Proving Temple's hypothesis for ¹A₁, ³B₂ and ¹B₂ in Be₃¹⁰⁺ (isosceles triangle with apex angle 90°, R = 0.4 bohr)

Two electrons move in the continuum around fixed nuclei: Be(1) and Be(3) are each a distance R from Be(2), at an angle of 90°, where R = 0.4. In atomic units Ĥ = h₁ + h₂ + 1/r₁₂, with h = −∇²/2 − 4/r_Be(1) − 4/r_Be(2) − 4/r_Be(3). Energies omit the nuclear repulsion, 2·16/0.4 + 16/0.5657 ≈ 108.284. The point group is C2v, with Be(1) at (0, 0.28, −0.09), Be(2) at (0, 0, 0.19) and Be(3) at (0, −0.28, −0.09). In each of the sectors ¹A₁ (totally symmetric), ³B₂ (transforming like y) and ¹B₂, the levels are E₀ ≤ E₁ ≤ …, with each multiplet counted once. How much repulsion must a bound on E₁ keep for Temple's inequality to bound E₀?

Bounds are rounded outwards (lower ones and ρ down, upper ones up). Gaps and widths come from the printed numbers, and the gaps are rounded up.

For a normalized ψ of K symmetrized correlated Gaussians, λ = ⟨Ĥ⟩ is an upper bound and r = (Ĥ − λ)ψ is the residual. If λ < ρ ≤ E₁, then (Ĥ − E₀)(Ĥ − ρ) ≥ 0, which gives Temple's E₀ ≥ λ − ‖r‖²/(ρ − λ). Even with half its kinetic energy, h is certified to stay above −39. So with T the electrons' kinetic energy and any s > 0, Ĥ + c ≥ (T + s)/2 for c = 78 + s/2. Dividing the product by Ĥ + c discounts the residual's short wavelengths, and gives the weighted bound E₀ ≥ λ − μ(ρ + c)/(ρ − λ) for a certified μ ≥ 2⟨r|(T + s)⁻¹|r⟩. Both norms are rounded up far enough to cover the rounding of λ.

The states of h below −3.34 are counted by the eigenvalues above 1 of its Birman–Schwinger kernel. Expanding that in 1950 Sturmians, with a bound on the rest, shows that eigenvalue number 31 is at most 0.96, so there are only 30: 13×a₁ + 7×b₂ + 7×b₁ + 3×a₂. Gaussian orbitals |i⟩ approximate those, and 5×a₁ + 2×b₂ + a₂ + 2×b₁ more, marked °, allow for correlation. Bounds on their residuals prove h ≥ Σ eᵢ|i⟩⟨i| − 3.34(1 − P), where P projects on all 40. These are the main ones used below, with their radius about the centre of charge, their mean inverse distance from each kind of centre (which shows where they sit) and their e:

orbital | √⟨r²⟩ | ⟨1/r_Be(1)⟩ | ⟨1/r_Be(2)⟩ | e
1a₁ | 0.336 | 3.15 | 4.09 | −29.475
1b₂ | 0.473 | 3.33 | 2.29 | −19.449
2a₁ | 0.513 | 2.32 | 3.14 | −16.414
3a₁ | 0.86 | 1.46 | 1.72 | −11.102
2b₂ | 0.93 | 1.43 | 1.42 | −8.482
3b₂ | 1.1 | 1.28 | 1.13 | −7.892
6a₁ | 1.2 | 1.07 | 1.25 | −7.305
4b₂ | 1.8 | 0.78 | 0.78 | −4.680
12a₁ | 2.2 | 0.63 | 0.71 | −4.186
8b₂° | 0.98 | 2.52 | 2.34 | −1.678
15a₁° | 1.1 | 1.77 | 2.99 | −1.267
9b₂° | 1.0 | 2.74 | 2.10 | −0.957
18a₁° | 0.58 | 2.54 | 4.28 | 2.597

Without repulsion a configuration has its bare energy, the sum of its e. A state with an electron outside P is only known to lie above −29.475 − 3.34 = −32.815, a ceiling on every bound from these orbitals. Bazley's projection restores part of the repulsion: by Cauchy–Schwarz, 1/r₁₂ is at least the operator that is (Q r₁₂ Q)⁻¹ on a set Q of configurations and 0 elsewhere, so that replacement lowers every level. A bound is set either by an eigenvalue of the matrix inside Q or by something left outside. Q starts from the lowest two configurations. Each later step adds the lowest one outside if that holds the bound down, and otherwise the one that gains most at that step. The first few give a certificate: with their bare energies D on a diagonal and a rounded matrix M ≥ Q r₁₂ Q, completing squares in D + M⁻¹ − x leaves as many negative ones as there are eigenvalues below x. That is done with the exact M⁻¹ and shown rounded, without terms under 0.0005, and rounding M and x can leave it a little below the table's row for the same configurations. The conclusions use each table's last row, and not these short certificates. Each table also shows how far below λ the two bounds on E₀ fall with that ρ, rounded up.

¹A₁ has 18·19/2 (a₁⊗a₁) + 9·10/2 (b₂⊗b₂) + 9·10/2 (b₁⊗b₁) + 4·5/2 (a₂⊗a₂) = 271 configurations. With K = 256 (84 s), λ = −55.9938873, ‖r‖² = 2.16, s = 10, c = 83 and μ = 9.63×10⁻⁶.

added to Q | its bare energy | ρ set by | ρ | ρ − λ | Temple gap | weighted gap
nothing |  | 1a₁ 2a₁ | −45.89 | 10.1038873 | 0.214 | 0.0000354
(1a₁)² | −29.475 − 29.475 = −58.950 | 1a₁ 2a₁ | −45.89 | 10.1038873 | 0.214 | 0.0000354
1a₁ 2a₁ | −29.475 − 16.414 = −45.889 | Q's matrix | −43.87 | 12.1238873 | 0.179 | 0.0000311
1a₁ 6a₁ | −29.475 − 7.305 = −36.780 | Q's matrix | −43.82 | 12.1738873 | 0.178 | 0.0000310
1a₁ 15a₁° | −29.475 − 1.267 = −30.742 | Q's matrix | −43.79 | 12.2038873 | 0.177 | 0.0000310
1a₁ 12a₁ | −29.475 − 4.186 = −33.661 | Q's matrix | −43.76 | 12.2338873 | 0.177 | 0.0000309
1a₁ 18a₁° | −29.475 + 2.597 = −26.878 | Q's matrix | −43.73 | 12.2638873 | 0.177 | 0.0000309
all 271 |  | Q's matrix | −43.47 | 12.5238873 | 0.173 | 0.0000304

Dropping the repulsion already gives ρ > λ. For the first three, with x = −43.816:

rows of M | rows of M⁻¹, to four decimals | diagonal of D + M⁻¹ − x
0.433  −0.035  −0.006 | 2.3238  0.1714  0.0317 | −12.8102
−0.035  0.499  −0.132 | 0.1714  2.0792  0.2389 | 0.0062
−0.006  −0.132  1.153 | 0.0317  0.2389  0.8948 | 7.9308

The quadratic form is about −12.810(v₁ − 0.013v₂ − 0.002v₃)² + 7.931(v₃ + 0.030v₂)² + 0.0013v₂². Outside Q nothing is below 1a₁ 3a₁ at −40.577, so E₁ ≥ −43.816.

³B₂ has 18·9 (a₁⊗b₂) + 9·4 (b₁⊗a₂) = 198 configurations. With K = 256 (87 s), λ = −47.0613101, ‖r‖² = 1.82, s = 20, c = 88 and μ = 1.06×10⁻⁵.

added to Q | its bare energy | ρ set by | ρ | ρ − λ | Temple gap | weighted gap
nothing |  | 1a₁ 2b₂ | −37.957 | 9.1043101 | 0.200 | 0.0000583
1a₁ 1b₂ | −29.475 − 19.449 = −48.924 | 1a₁ 2b₂ | −37.957 | 9.1043101 | 0.200 | 0.0000583
1a₁ 2b₂ | −29.475 − 8.482 = −37.957 | 1a₁ 3b₂ | −37.367 | 9.6943101 | 0.188 | 0.0000554
1a₁ 3b₂ | −29.475 − 7.892 = −37.367 | Q's matrix | −36.863 | 10.1983101 | 0.179 | 0.0000532
1a₁ 4b₂ | −29.475 − 4.680 = −34.155 | Q's matrix | −36.828 | 10.2333101 | 0.178 | 0.0000531
1a₁ 8b₂° | −29.475 − 1.678 = −31.153 | Q's matrix | −36.791 | 10.2703101 | 0.178 | 0.0000529
1a₁ 9b₂° | −29.475 − 0.957 = −30.432 | Q's matrix | −36.783 | 10.2783101 | 0.178 | 0.0000529
all 198 |  | Q's matrix | −36.740 | 10.3213101 | 0.177 | 0.0000527

Dropping the repulsion already gives ρ > λ. For the first three, with x = −36.865:

rows of M | rows of M⁻¹, to four decimals | diagonal of D + M⁻¹ − x
0.623  −0.041  −0.090 | 1.6278  0.0627  0.1286 | −10.4312
−0.041  0.913  0.074 | 0.0627  1.1037  −0.0689 | 0.0117
−0.090  0.074  1.103 | 0.1286  −0.0689  0.9217 | 0.4197

The quadratic form is about −10.431(v₁ − 0.006v₂ − 0.012v₃)² + 0.421(v₃ − 0.162v₂)² + 0.0010v₂². Outside Q nothing is below 1b₂ 2a₁ at −35.863, so E₁ ≥ −36.865, against the table's −36.863.

¹B₂ has 18·9 (a₁⊗b₂) + 9·4 (b₁⊗a₂) = 198 configurations. With K = 256 (84 s), λ = −46.0409467, ‖r‖² = 2.41, s = 20, c = 88 and μ = 1.77×10⁻⁵.

added to Q | its bare energy | ρ set by | ρ | ρ − λ | Temple gap | weighted gap
nothing |  | 1a₁ 2b₂ | −37.96 | 8.0809467 | 0.299 | 0.0001097
1a₁ 1b₂ | −29.475 − 19.449 = −48.924 | 1a₁ 2b₂ | −37.96 | 8.0809467 | 0.299 | 0.0001097
1a₁ 2b₂ | −29.475 − 8.482 = −37.957 | 1a₁ 3b₂ | −37.37 | 8.6709467 | 0.278 | 0.0001034
1a₁ 3b₂ | −29.475 − 7.892 = −37.367 | Q's matrix | −36.86 | 9.1809467 | 0.263 | 0.0000986
1a₁ 4b₂ | −29.475 − 4.680 = −34.155 | Q's matrix | −36.82 | 9.2209467 | 0.262 | 0.0000983
1a₁ 8b₂° | −29.475 − 1.678 = −31.153 | Q's matrix | −36.78 | 9.2609467 | 0.261 | 0.0000979
1a₁ 9b₂° | −29.475 − 0.957 = −30.432 | Q's matrix | −36.77 | 9.2709467 | 0.260 | 0.0000979
all 198 |  | Q's matrix | −36.71 | 9.3309467 | 0.259 | 0.0000973

Dropping the repulsion already gives ρ > λ. For the first three, with x = −36.855:

rows of M | rows of M⁻¹, to four decimals | diagonal of D + M⁻¹ − x
0.450  −0.041  −0.117 | 2.2919  0.0839  0.2387 | −9.7771
−0.041  0.907  0.075 | 0.0839  1.1119  −0.0671 | 0.0099
−0.117  0.075  1.097 | 0.2387  −0.0671  0.9416 | 0.4296

The quadratic form is about −9.777(v₁ − 0.009v₂ − 0.024v₃)² + 0.435(v₃ − 0.149v₂)² + 0.0009v₂². Outside Q nothing is below 1b₂ 2a₁ at −35.863, so E₁ ≥ −36.855.

Below, E₀ is enclosed by λ and the smallest gap. Separate Ritz calculations bound E₁ from above. The width of E₀'s enclosure is given relative to the ionization energy (the ion's ground energy, from a separate trial function, less this level's upper bound: −29.455 + 55.993 = 26.538 for ¹A₁, −29.455 + 47.061 = 17.606 for ³B₂, −29.455 + 46.040 = 16.585 for ¹B₂).

sector | leading configurations of E₀ → E₁ (uncertified) | E₀ | width | E₁ | E₁ − E₀
¹A₁ | (1a₁)² (over 99%) → 1a₁ 2a₁ (98%) | [−55.9939177, −55.9938873] | 0.00011% | [−43.47, −43.263] | [12.523, 12.731]
³B₂ | 1a₁ 1b₂ (over 99%) → 1a₁ 2b₂ (95%) | [−47.0613628, −47.0613101] | 0.00030% | [−36.74, −36.677] | [10.321, 10.385]
¹B₂ | 1a₁ 1b₂ (99%) → 1a₁ 2b₂ (96%) | [−46.0410440, −46.0409467] | 0.00059% | [−36.71, −36.627] | [9.330, 9.415]

The second Ritz value of ψ's Gaussians, −43.219 in ¹A₁, −36.437 in ³B₂ and −36.341 in ¹B₂, is above E₁ and would be a false ρ. The lowest triplet is ³B₂, as the same methods give ³A₁ ≥ −44.097, ³B₁ ≥ −41.402 and ³A₂ ≥ −36.233.